The 5gσ level of SN²²⁺ at R = 1.5 bohr

An electron in ℝ³ has H = −½Δ − 16/r_A − 7/r_B in atomic units, with A and B fixed 1.5 apart. In ξ = (r_A+r_B)/1.5 and η = (r_B−r_A)/1.5, 5gσ has axial angular momentum m = 0, no node in ξ and 4 nodes in η. We enclose the 5gσ eigenvalue E.

Bounds are rounded outwards (lower ones down, upper ones up). Gaps and percentages come from the printed numbers, unless stated otherwise.

At R = 0 the level is the 5g state of charge 23, at −529/50. 1sσ, 2pσ, 3dσ, 4fσ and 5gσ never cross, so at large R they end at −128 (n = 1 on A), −32 (n = 2 on A), −49/2 (n = 1 on B), −128/9 (n = 3 on A) and −8 (n = 4 on A), 5gσ with parabolic numbers n₁ = 0, n₂ = 3.

With E = −(8/9)p², 2r_Ar_B(H−E) splits into
X = −∂(ξ²−1)∂ + p²(ξ²−1) − 34.5ξ on ξ > 1 and Y = −∂(1−η²)∂ + p²(1−η²) − 13.5η on |η| < 1.
Let α be X's lowest eigenvalue, and β Y's fifth. Both grow with p, and they cancel at the p of 5gσ. So any p and λ with α ≥ λ ≥ −β prove E ≥ −(8/9)p², and the reverse inequalities prove the reverse.

For a lower bound take p = 4.2 and λ = −30, and put ν = 34.5/2p = 115/28 and x = 8.4(ξ−1). Expand in Laguerre functions, f = e^(−x/2) Σ cₖLₖ(x). X is the diagonal 16.8(k+1/2) − ν(ν−1) − 34.5, plus D†D with D = x d/dx + x/2 − 87/28. D†D is a sum of squares that link neighbouring k. Dropping the squares that reach k ≥ 3 can only lower X + 30. It leaves a diagonal tail ≥ 41.5 and this form, exact in the proof and rounded here:
−8.861c₀² + 7.939c₁² + 24.74c₂² + (3.107c₀ + c₁)² + (2.107c₁ + 2c₂)².
Gaussian elimination, here and below on the exact form, gives the pivots 0.793 (c₀), 1.20 (c₁), 14.0 (c₂). Each negative one counts an eigenvalue under λ, and with no negative pivot, α ≥ −30.

On series Σ (2l+1)uₗPₗ(η) of Legendre polynomials, Y − 30 has the form Σ [(2l+1)(l²+l−43.5)uₗ² + 13.5(l+1)(uₗ−uₗ₊₁)² + 17.64(l+1)(l+2)(uₗ−uₗ₊₂)²/(2l+3)]. Dropping the squares that reach l ≥ 10 leaves a tail ≥ 66.5 and this symmetric 10×10 band matrix:
l | diagonal | to l+1 | to l+2 | pivot
0 | −18.24 | −13.5 | −11.76 | −18.2
1 | −62.83 | −27 | −21.17 | −52.8
2 | −78 | −40.5 | −30.24 | −64.1
3 | −65.63 | −54 | −39.2 | −40.0
4 | −11.65 | −67.5 | −48.11 | 39.4
5 | 96.19 | −81 | −56.99 | 112
6 | 270.0 | −94.5 | −65.86 | 87.8
7 | 521.7 | −108 | −74.71 | 222
8 | 779.9 | −121.5 | – | 505
9 | 1080 | – | – | 978
With 4 negative pivots, β ≥ 30 and E ≥ −(8/9)(4.2)² ≥ −15.68.

For an upper bound keep every square, but set the coefficients with k ≥ 3 or l ≥ 10 to zero, which can only raise α and β. At p = 4.16, λ = −30 and ν = 1725/416, X + 30 gives
−9.228c₀² + 7.412c₁² + 24.05c₂² + (3.147c₀ + c₁)² + (2.147c₁ + 2c₂)² + (1.147c₂)²,
which is about −1.3 at (c₀, c₁, c₂) = (4, −1, 0), so α < −30. Y − 30 gives Σ [(2l+1)(l²+l−43.5)uₗ² + 13.5(l+1)(uₗ−uₗ₊₁)² + 17.3056(l+1)(l+2)(uₗ−uₗ₊₂)²/(2l+3)]:
l | diagonal | to l+1 | to l+2 | pivot
0 | −18.46 | −13.5 | −11.54 | −18.5
1 | −63.23 | −27 | −20.77 | −53.4
2 | −78.80 | −40.5 | −29.67 | −65.1
3 | −66.78 | −54 | −38.46 | −41.7
4 | −13.14 | −67.5 | −47.20 | 36.6
5 | 94.37 | −81 | −55.91 | 102
6 | 267.8 | −94.5 | −64.61 | 61.8
7 | 519.2 | −108 | −73.29 | 69.1
8 | 860.6 | −121.5 | – | −312
9 | 1304 | – | – | 1777
With 5 negative pivots, β < 30 and E < −15.38.

Keeping N Laguerre and L Legendre terms, and tuning p, gives these bounds on E. The spreads are the distances between the two bounds on α, and on β, at the true p.
N | L | α spread | β spread | lower | upper | gap/(−E) | time
0 | 0 | – | – | −178 | none | – | 6 ms
2 | 6 | 0.3 | 3 | −19.2 | −14.1 | 33% | 10 ms
2 | 8 | 0.3 | 0.6 | −16.25 | −15.41 | 5.4% | 10 ms
3 | 10 | 0.002 | 0.01 | −15.5186 | −15.5086 | 0.064% | 10 ms
4 | 12 | 9×10⁻⁸ | 4×10⁻⁵ | −15.509563 | −15.509524 | 0.00025% | 10 ms
4 | 14 | 9×10⁻⁸ | 8×10⁻⁸ | −15.50952669 | −15.50952652 | 1.1×10⁻⁶% | 10 ms
The first row, with no squares, solves 2p + 17.25/p − 297.5625/p² = 28. With long cuts but one whole group of squares omitted, the bound is −47.8 without p²(1−η²) (208% too low), −29.3 without 13.5(1−η) (89% too low) and −21.4 without D†D (38% too low).

Uncertified, the eigenfunctions of X and Y for 5gσ have ⟨ξ⟩ = 1.194, ⟨ξ²⟩ = 1.460, ⟨η⟩ = −0.154 and ⟨η²⟩ = 0.460. So ⟨1/r_A⟩ = (4/3)(1.194 − 0.154)/(1.460 − 0.460) = 1.39, ⟨1/r_B⟩ = (4/3)(1.194 + 0.154)/(1.460 − 0.460) = 1.80. Their unrounded values give ⟨−½Δ⟩ = 19.2 and, by the virial theorem, dE/dR = −2.5.

Changing the number of η nodes from 4, cuts that reach a gap of 0.01% before rounding give:
level | ξ, η nodes | p | N | L | E
1sσ | 0, 0 | 12 | 2 | 14 | [−132.67, −132.66]
2pσ | 0, 1 | 6.5 | 2 | 12 | [−37.331, −37.326]
3dσ | 0, 2 | 6.3 | 3 | 9 | [−35.221, −35.217]
4fσ | 0, 3 | 4.9 | 3 | 11 | [−21.745, −21.743]
5gσ | 0, 4 | 4.2 | 4 | 11 | [−15.511, −15.509]
6hσ | 0, 5 | 3.2 | 5 | 11 | [−8.9302, −8.9297]